Bounding an observable with 2-RDM conditions: 8 electrons in 6 orbitals of thioformamide with its C–H6 bond stretched to 1.80 Å

Thioformamide (CH₃NS, SMILES NC=S), with its C–H6 bond stretched from 1.09 to 1.80 Å. It lies in the xy plane. Bond lengths in Å: N–C 1.34; C–S 1.63. We keep 8 electrons in 6 localized RHF/cc-pVDZ orbitals, and freeze the other 24. Filled in the mean field: 1 = πz(N–C), 2 = πz(C–S), 3 = p(S), 4 = σ(C–H6). Empty: 5 = σ*(C–H6), 6 = πz*(N–C–S).

H = Σ h_pq E_pq + ½ Σ (pq|rs)(E_pq E_rs − δ_qr E_ps), where E_pq = a_p†a_q + b_p†b_q, and a and b annihilate up and down electrons. Our bounds are for this finite model, defined by these rounded integrals, with h_pq = h_qp, (pq|rs) = (qp|rs) = (rs|pq) and all others zero. Repulsion integrals under 4 were replaced by their mean field. All energies are in millihartree.
h11 = −2538, h22 = −2529, h33 = −2419, h44 = −2509, h55 = −2225, h66 = −2446, h12 = −119, h16 = 115, h26 = 139, h34 = 148, h35 = 17, h45 = −350
(11|11) = 585, (11|22) = 241, (11|33) = 215, (11|44) = 271, (11|55) = 280, (11|66) = 384, (22|22) = 420, (22|33) = 381, (22|44) = 257, (22|55) = 269, (22|66) = 357, (33|33) = 441, (33|44) = 232, (33|55) = 248, (33|66) = 304, (44|44) = 509, (44|55) = 491, (44|66) = 356, (55|55) = 509, (55|66) = 372, (66|66) = 474
(12|12) = 10, (16|16) = 78, (23|23) = 20, (24|24) = 5, (25|25) = 5, (26|26) = 83, (34|34) = 10, (35|35) = 26, (36|36) = 6, (45|45) = 156, (46|46) = 20, (56|56) = 19
(11|16) = 100, (11|26) = −72, (11|34) = −16, (11|35) = −17, (11|45) = 69, (22|16) = −47, (22|26) = 32, (22|34) = −21, (22|35) = 25, (22|45) = 61, (33|12) = −5, (33|16) = −33, (33|26) = 50, (33|34) = −18, (33|35) = 46, (33|45) = 40, (44|12) = 27, (44|16) = −43, (44|26) = −73, (44|35) = −55, (44|45) = 13, (55|12) = 27, (55|16) = −46, (55|26) = −73, (55|35) = −56, (55|45) = 11, (66|12) = 29, (66|16) = −40, (66|26) = −78, (66|34) = −28, (66|35) = −16, (66|45) = 117
(12|16) = −19, (12|26) = −23, (12|35) = −9, (12|45) = 14, (14|46) = −7, (14|56) = −7, (15|46) = −6, (15|56) = −6, (16|26) = 10, (16|34) = 6, (16|45) = −23, (23|36) = 9, (23|56) = 5, (24|25) = 4, (24|46) = −9, (24|56) = −8, (25|36) = 4, (25|46) = −8, (25|56) = −7, (26|34) = 7, (26|35) = 31, (26|45) = −37, (34|45) = −33, (35|45) = 8, (46|56) = 18

We want two-sided bounds on A = E61², twice the amplitude for moving a pair from πz(N–C) to πz*(N–C–S), in the lowest singlet. Which conditions matter for it? The variational 2-RDM (two-electron reduced density matrix) lower bound, or bootstrap, is a semidefinite program. Its unknowns are the one- and two-body moments (expectation values), and it minimizes ⟨H⟩ under conditions that the true state meets. The moments that it finds, the minimizer, need not be those of any state. They can be taken real, and averaged over spin rotations and the changes of orbitals' signs that leave H unchanged. We start with the sum rules ⟨N⟩ = 8, ⟨E_pq N⟩ = 8⟨E_pq⟩ and ⟨S²⟩ = 0, and with ⟨O†O⟩ ≥ 0 for every O that removes two electrons (the P condition), adds two (Q) or moves one (G). To bound A, we minimize ⟨A⟩ or ⟨−A⟩ instead, with the ceiling ⟨H⟩ ≤ −11796.71, which is just above the energy of the trial state. At each step we try further conditions, going on to larger ones, up to a limit, if none gains much. We shortlist them by their results, and from that list keep the cheapest that narrows the range at least half as much as the best. Tables also give the gain in the energy bound.

For orbital 1, say, α1 = a1†a1, β1 = b1†b1, α1′ = 1 − α1, n1 = E11, m1 = 2 − n1, S1 is its spin, and z1, s1 and d1 project on zero, single and double occupation. A configuration lists the number of electrons in each orbital. We compare with a trial state, here the lowest singlet eigenvector, at −11796.712. Its main configurations, with their weights rounded down, are 222200 92.3%, 222020 4.1%, 202202 1.1%, 022202 0.50%, 211211 0.48%, 212111 0.40%. Numbers are computed in floating point unless they are called proved. Proved bounds are rounded outwards. Unproved energies and gains can be off by 1 in their last digit, as we round them so that they add up. Working uses the printed numbers, an expectation value given without working uses the unrounded moments, and a 0 may be a small number rounded.

The trial state has ⟨A⟩ = −0.1427. Adding λA to H, made Hermitian, would change its energy by λ⟨A⟩ − ½χλ² to second order, with χ = 1.99 per hartree. So actual states with a small extra energy g can shift ⟨A⟩ by about √(2χg). P, Q and G bound the energy by −11799.211, which is g = 2.501 below the ceiling, and that suggests a range of ±0.0998. Diagonalizing H + λA for all λ shows that actual singlet states within that g shift it by −0.0989 and +0.1004 at most.

Step 1. The range is −0.2522 to −0.0521, a width of 0.2001. We always look at the end that is further from the trial state's value. Here that is the lower end, the minimizer of ⟨A⟩. We show a few of the moments, rounded, in units of 10⁻⁵. We mostly pick ones that differ a lot from the trial state's, or that A or a test below depends on.
moment | meaning | trial state | minimizer
m1 | holes in πz(N–C) | 1207 | 3627
z4 | σ(C–H6) empty | 4297 | 4576
m1n6 | holes in πz(N–C) times electrons in πz*(N–C–S) | 2276 | 7071
m2n6 | holes in πz(C–S) times electrons in πz*(N–C–S) | 6421 | 6686
S4·S6 | spin correlation of σ(C–H6) and πz*(N–C–S) | 119 | 258
E61 | an electron from πz(N–C) to πz*(N–C–S) | −1583 | −4524
E61² | a pair from πz(N–C) to πz*(N–C–S) | −14267 | −25223
Against the trial state, the minimizer changes the terms of H that move no electrons by +14.56. Among the others, it saves most on moving a pair from πz(N–C) to πz*(N–C–S) (−8.55).
With K = n5 + n6 electrons excited, ⟨K(K − 1)⟩/⟨K⟩ would be 1 for double excitations alone. It is 1.05 in the trial state and 1.25 in the minimizer, whose excitations come in larger bunches.

To find the numbered tests, we scan thousands of simple inequalities at the minimizer, and pick a few that it breaks, favouring short ones with a large estimated gain.

(1) The spin of πz*(N–C–S) can couple to σ(C–H6) only while that holds one electron, and S4·S6 is −¾ in a singlet and ¼ in a triplet. So S4·S6 ≤ ¼ s4.
⟨¼ s4 − S4·S6⟩ = ¼(645) − 258 ≈ −97, which is impossible. The trial state gives 84.

(2) An odd number of electrons in πz(N–C) and πz*(N–C–S) leaves a net spin. With Y = m1 + 2 m2 − n6 − 1 and T = S1 + S6, Y + 2Tz is odd, so its square is at least 1, and averaging over rotations gives 3Y² + 4T² ≥ 3.
⟨Y²⟩ = ⟨1 − m1 + 3 n6 + 2 z1 + 8 z2 + 2 d6 + 4 m1m2 − 2 m1n6 − 4 m2n6⟩ = 100000 − 3627 + 3(7368) + 2(1679) + 8(1314) + 2(3165) + 4(241) − 2(7071) − 4(6686) = 98755
⟨T²⟩ = ⟨¾ s1 + ¾ s6 + 2 S1·S6⟩ = ¾(268) + ¾(1038) + 2(−135) = 709.5
⟨3Y² + 4T² − 3⟩ = 3(98755) + 4(709.5) − 300000 = −897, which is impossible. The trial state gives 1157.

Erdahl's T1 condition is ⟨O†O + OO†⟩ ≥ 0 for any sum O of products of three annihilators. The three-body terms cancel. T2 is like T1, but for products of a creator followed by two annihilators. Braces limit O to some orbitals. Three sets in braces give the orbitals for each of O's three factors. Doublet or quartet limits O to that spin. We can ask that a few orbitals have a positive reduced density matrix, with only the electron numbers and spins that the other orbitals can complete. Its higher moments are new unknowns, shared with any other condition on those orbitals. The Brillouin conditions are ⟨[H, E_pq]⟩ = 0, which holds in any eigenstate.
A condition's cost is its number of Lagrange multipliers: one for an equation or inequality, and r(r + 1)/2 for each spin block with r rows, which makes 2034 for P, Q and G.
To search for good orbitals for a type of condition, we estimate the gains of many choices for the end that we look at, solve with up to three of the most promising, and list the best for that end. Other candidates may just take the orbitals of a numbered test. In all we solve with 23 conditions, and list 10. From a long list like this one we also drop some at random, but never the best of all for that end.
condition | cost | energy gain | least ⟨A⟩ | greatest ⟨A⟩ | width
(2) alone | 1 | 0.023 | −0.2520 | −0.0523 | 0.1997
(1) alone | 1 | 0.058 | −0.2513 | −0.0535 | 0.1978
density matrix of {4,6} | 15 | 0.058 | −0.2513 | −0.0535 | 0.1978
Brillouin conditions | 15 | 0.000 | −0.2520 | −0.0527 | 0.1993
(2) for every choice of orbitals | 60 | 0.040 | −0.2516 | −0.0527 | 0.1989
T1 on {3,4,5,6} | 220 | 0.127 | −0.2509 | −0.0578 | 0.1931
density matrices of {1,4,5}, {3,4,6} and {4,5,6} | 273 | 0.592 | −0.2365 | −0.0626 | 0.1739
T1 on {3,5}{4,5}{1,2,6} | 276 | 0.282 | −0.2464 | −0.0599 | 0.1865
doublet T1 on {1,2,4}{1,5,6}{1,5,6} | 300 | 0.189 | −0.2456 | −0.0547 | 0.1909
T2 on {1,2,6}†{4,5}{1,3,4,5} | 786 | 1.008 | −0.2239 | −0.0695 | 0.1544
The Brillouin conditions close 0% of the energy gap, and under 1% of the range. We keep the density matrices of {1,4,5}, {3,4,6} and {4,5,6}.

Step 2. We look at the lower end, the minimizer of ⟨A⟩. The unit is now 10⁻⁴.
moment | meaning | trial state | minimizer
m1 | holes in πz(N–C) | 121 | 319
z1 | πz(N–C) empty | 53 | 147
m1n6 | holes in πz(N–C) times electrons in πz*(N–C–S) | 228 | 624
m4n5 | holes in σ(C–H6) times electrons in σ*(C–H6) | 1815 | 1912
E61² | a pair from πz(N–C) to πz*(N–C–S) | −1427 | −2365

(3) An odd number of electrons in p(S) and σ*(C–H6) leaves a net spin. With Y = m3 + 2 m4 − n5 − 1 and T = S3 + S5, Y + 2Tz is odd, so 3Y² + 4T² ≥ 3.
⟨Y²⟩ = ⟨1 − m3 + 3 n5 + 2 z3 + 8 z4 + 2 d5 + 4 m3m4 − 2 m3n5 − 4 m4n5⟩ = 10000 − 117 + 3(1095) + 2(17) + 8(445) + 2(498) + 4(34) − 2(177) − 4(1912) = 9892
⟨T²⟩ = ⟨¾ s3 + ¾ s5 + 2 S3·S5⟩ = ¾(84) + ¾(98) + 2(−43) = 50.5
⟨3Y² + 4T² − 3⟩ = 3(9892) + 4(50.5) − 30000 = −122, which is impossible. The trial state gives 73.

(4) This tests the amplitude for moving two electrons from πz(N–C) and σ*(C–H6) to σ(C–H6) and πz*(N–C–S) with the T2 operators u = b1†a1a6, v = b2†a1a2 and w = b4†a1a5, writing (u,v) for ⟨u†v + vu†⟩.
(u,u) = ⟨α1β1′α6 + α1′β1α6′⟩ = ⟨½ m1 − z1 + ⅔ S1·S6⟩ = ½(319) − 147 + ⅔(−11) ≈ 5.2
(v,v) = ⟨α1α2β2′ + α1′α2′β2⟩ = ⟨½ m2 − z2 + ⅔ S1·S2⟩ = ½(376) − 134 + ⅔(2) ≈ 55
(w,w) = ⟨α1β4′α5 + α1′β4α5′⟩ = ⟨½ m1 − ¼ m1m4 − ¼ m1n5 + ¼ m4n5 + ⅓ S1·S4 + ⅓ S1·S5 + ⅓ S4·S5⟩ = ½(319) − ¼(90) − ¼(109) + ¼(1912) + ⅓(−10) + ⅓(1) + ⅓(−18) ≈ 579
(u,v) = ⟨−a6†b2†b1a2⟩ = ⟨⅙ E61m2 − ⅓ E62E21⟩ = ⅙(−11) − ⅓(11) = −5.5
(u,w) = ⟨−a6†b4†b1a5⟩ = ⟨−⅓ E41E65 − ⅙ E61E45⟩ = −⅓(360) − ⅙(−202) ≈ −86
(v,w) = ⟨−a5†b2†b4a2⟩ = ⟨⅙ E54m2 − ⅓ E52E24⟩ = ⅙(−69) − ⅓(−13) ≈ −7.2
For O = 9u + v + w, (O,O) = 81(5.2) + 55 + 579 + 18(−5.5) + 18(−86) + 2(−7.2) ≈ −606, which is impossible. The trial state gives 150.

We solve with 26 conditions, and list 10.
condition | cost | energy gain | least ⟨A⟩ | greatest ⟨A⟩ | width
(3) alone | 1 | 0.034 | −0.2359 | −0.0630 | 0.1729
(4) with any coefficients | 6 | 0.079 | −0.2323 | −0.0626 | 0.1697
Brillouin conditions | 15 | 0.002 | −0.2363 | −0.0632 | 0.1731
T1 on {1,2,6} | 37 | 0.015 | −0.2358 | −0.0626 | 0.1732
density matrix of {3,4,5} | 91 | 0.229 | −0.2312 | −0.0683 | 0.1629
T2 on {1,2,6}†{1}{3,4,5} | 216 | 0.206 | −0.2273 | −0.0626 | 0.1647
T2 on {1,2,4}†{1}{2,5,6} | 216 | 0.082 | −0.2322 | −0.0626 | 0.1696
density matrix of {1,2,4,6} | 507 | 0.565 | −0.2192 | −0.0716 | 0.1476
T1 on {1,2,4,5,6} | 875 | 0.196 | −0.2301 | −0.0666 | 0.1635
T2 on {1,2,4,6}†{4,5}{3,4,6} | 1200 | 0.523 | −0.2214 | −0.0725 | 0.1489
We keep the density matrix of {1,2,4,6}.

Step 3. We look at the lower end, the minimizer of ⟨A⟩.
moment | meaning | trial state | minimizer
m1 | holes in πz(N–C) | 121 | 276
n6 | electrons in πz*(N–C–S) | 506 | 667
m1n6 | holes in πz(N–C) times electrons in πz*(N–C–S) | 228 | 534
E61 | an electron from πz(N–C) to πz*(N–C–S) | −158 | −365
E61² | a pair from πz(N–C) to πz*(N–C–S) | −1427 | −2192

T2′ extends T2 by letting each of its two squares add its own single annihilators, on any of the same orbitals, to O. A triangle inequality says that the probabilities of an occupation pattern on three spin orbitals and of its opposite have a nonnegative sum.
We solve with 20 conditions, and list 10.
condition | cost | energy gain | least ⟨A⟩ | greatest ⟨A⟩ | width
Brillouin conditions | 15 | 0.000 | −0.2190 | −0.0720 | 0.1470
T1 on {3,4,5,6} | 220 | 0.008 | −0.2191 | −0.0722 | 0.1469
all triangle inequalities | 440 | 0.000 | −0.2192 | −0.0716 | 0.1476
density matrix of {3,4,5,6} | 507 | 0.284 | −0.2113 | −0.0799 | 0.1314
T2′ on {3,4,5} | 606 | 0.021 | −0.2187 | −0.0723 | 0.1464
T1 on {2,3,4,5,6} | 875 | 0.162 | −0.2157 | −0.0779 | 0.1378
T2′ on {1,2,3,4,5}†{3,4}{5,6} | 1588 | 0.144 | −0.2148 | −0.0750 | 0.1398
all of T1 | 2695 | 0.471 | −0.2058 | −0.0874 | 0.1184
T2 on {1,2,3,4,5,6}†{2,4,5}{4,5,6} | 4236 | 0.183 | −0.2136 | −0.0776 | 0.1360
T2′ on {1,2,3,4,5,6}†{4,5,6}{2,3,4,5} | 10263 | 0.831 | −0.1901 | −0.1000 | 0.0901
We keep all of T1.

Step 4. We look at the lower end, the minimizer of ⟨A⟩.
moment | meaning | trial state | minimizer
m1 | holes in πz(N–C) | 121 | 244
n6 | electrons in πz*(N–C–S) | 506 | 625
m1n6 | holes in πz(N–C) times electrons in πz*(N–C–S) | 228 | 467
E61 | an electron from πz(N–C) to πz*(N–C–S) | −158 | −337
E61² | a pair from πz(N–C) to πz*(N–C–S) | −1427 | −2058

The stability condition is ⟨[O†, [H, O]]⟩ ≥ 0 for every combination O of the E_pq, which keeps N and S and so can't lower the energy.
We solve with 16 conditions, and list 9.
condition | cost | energy gain | least ⟨A⟩ | greatest ⟨A⟩ | width
Brillouin conditions | 15 | 0.001 | −0.2057 | −0.0874 | 0.1183
density matrix of {3,4,5,6} | 507 | 0.131 | −0.2008 | −0.0910 | 0.1098
stability condition | 666 | 0.000 | −0.2058 | −0.0874 | 0.1184
T2 on {1,2,6}†{4,5}{1,2,6} | 837 | 0.062 | −0.2019 | −0.0885 | 0.1134
T1 on {1,2,3,4,5} | 875 | 0.000 | −0.2058 | −0.0874 | 0.1184
density matrices of {1,4,5,6} and {3,4,5,6} | 1014 | 0.186 | −0.1971 | −0.0923 | 0.1048
T2′ on {1,2,6}†{1,2,6}{3,4,5} | 2589 | 0.106 | −0.1999 | −0.0893 | 0.1106
T2′ on {1,2,3,6}†{1,4,5}{2,4,5,6} | 4944 | 0.091 | −0.2008 | −0.0892 | 0.1116
T2 on {1,2,3,4,5,6}†{1,2,4,5,6}{1,2,4,5,6} | 13155 | 0.298 | −0.1922 | −0.0967 | 0.0955
We keep the density matrices of {1,4,5,6} and {3,4,5,6}.

Step 5. We look at the lower end, the minimizer of ⟨A⟩.
moment | meaning | trial state | minimizer
m1 | holes in πz(N–C) | 121 | 226
n6 | electrons in πz*(N–C–S) | 506 | 609
m1n6 | holes in πz(N–C) times electrons in πz*(N–C–S) | 228 | 430
E61 | an electron from πz(N–C) to πz*(N–C–S) | −158 | −312
E61² | a pair from πz(N–C) to πz*(N–C–S) | −1427 | −1971

We solve with 15 conditions, and list 9.
condition | cost | energy gain | least ⟨A⟩ | greatest ⟨A⟩ | width
Brillouin conditions | 15 | 0.000 | −0.1970 | −0.0923 | 0.1047
T1 on {1,2,3,4} | 220 | 0.000 | −0.1971 | −0.0923 | 0.1048
density matrices of {1,2,3}, {1,2,5}, {1,3,4} and {1,3,5} | 364 | 0.000 | −0.1971 | −0.0923 | 0.1048
T2 on {1,6}†{4,5}{1,2,6} | 378 | 0.009 | −0.1964 | −0.0923 | 0.1041
all triangle inequalities | 440 | 0.000 | −0.1971 | −0.0923 | 0.1048
density matrix of {1,2,3,4} | 507 | 0.007 | −0.1969 | −0.0926 | 0.1043
T2′ on {2,3,4}†{2,6}{2,4,5,6} | 1201 | 0.030 | −0.1953 | −0.0929 | 0.1024
T2′ on {2,3,4,6}†{2,4,5,6}{2,4,5,6} | 3075 | 0.080 | −0.1933 | −0.0948 | 0.0985
T2 on {2,3,4,5,6}†{2,5,6}{1,2,3,4,6} | 10345 | 0.207 | −0.1880 | −0.1006 | 0.0874
We keep T2 on {2,3,4,5,6}†{2,5,6}{1,2,3,4,6}.

Step 6. We look at the lower end, the minimizer of ⟨A⟩.
moment | meaning | trial state | minimizer
m1 | holes in πz(N–C) | 121 | 206
n6 | electrons in πz*(N–C–S) | 506 | 585
m1n6 | holes in πz(N–C) times electrons in πz*(N–C–S) | 228 | 392
E61 | an electron from πz(N–C) to πz*(N–C–S) | −158 | −291
E61² | a pair from πz(N–C) to πz*(N–C–S) | −1427 | −1880

We solve with 13 conditions, and list 8.
condition | cost | energy gain | least ⟨A⟩ | greatest ⟨A⟩ | width
Brillouin conditions | 15 | 0.000 | −0.1878 | −0.1006 | 0.0872
quartet T2 on {1,2,6}†{1,4,5,6}{2,4,5,6} | 465 | 0.003 | −0.1877 | −0.1007 | 0.0870
density matrix of {1,2,3,5} | 507 | 0.000 | −0.1879 | −0.1006 | 0.0873
T1 on {1,2,3,4,5} | 875 | 0.000 | −0.1880 | −0.1006 | 0.0874
T2′ on {1,2,4,6}†{4,5}{1,3,4,5} | 2040 | 0.001 | −0.1878 | −0.1006 | 0.0872
quartet T2 | 4095 | 0.068 | −0.1847 | −0.1039 | 0.0808
T2 on {1,2,3,4,5,6}†{4,5}{1,3,4,5,6} | 5559 | 0.026 | −0.1871 | −0.1021 | 0.0850
T2′ on {1,2,3,4,5,6}†{3,4,5,6}{1,3,4,5,6} | 14076 | 0.211 | −0.1763 | −0.1109 | 0.0654
We keep T2′ on {1,2,3,4,5,6}†{3,4,5,6}{1,3,4,5,6}.

For comparison, we add whole conditions to P, Q and G in place of ours.
condition | cost | energy gap | width | width with the Brillouin conditions too
all of T1 | 2695 | 1.105 | 0.1330 | 0.1328
all of T2′ | 30201 | 0.071 | 0.0342 | 0.0341

For the conditions that we kept, the Lagrange multipliers write A and −A as constants plus terms with nonnegative expectation values (sum-of-squares certificates, too long to print). Rounding them and the trial state, checking in exact arithmetic and rounding the result outwards proves −0.1763 ≤ ⟨A⟩ ≤ −0.1108.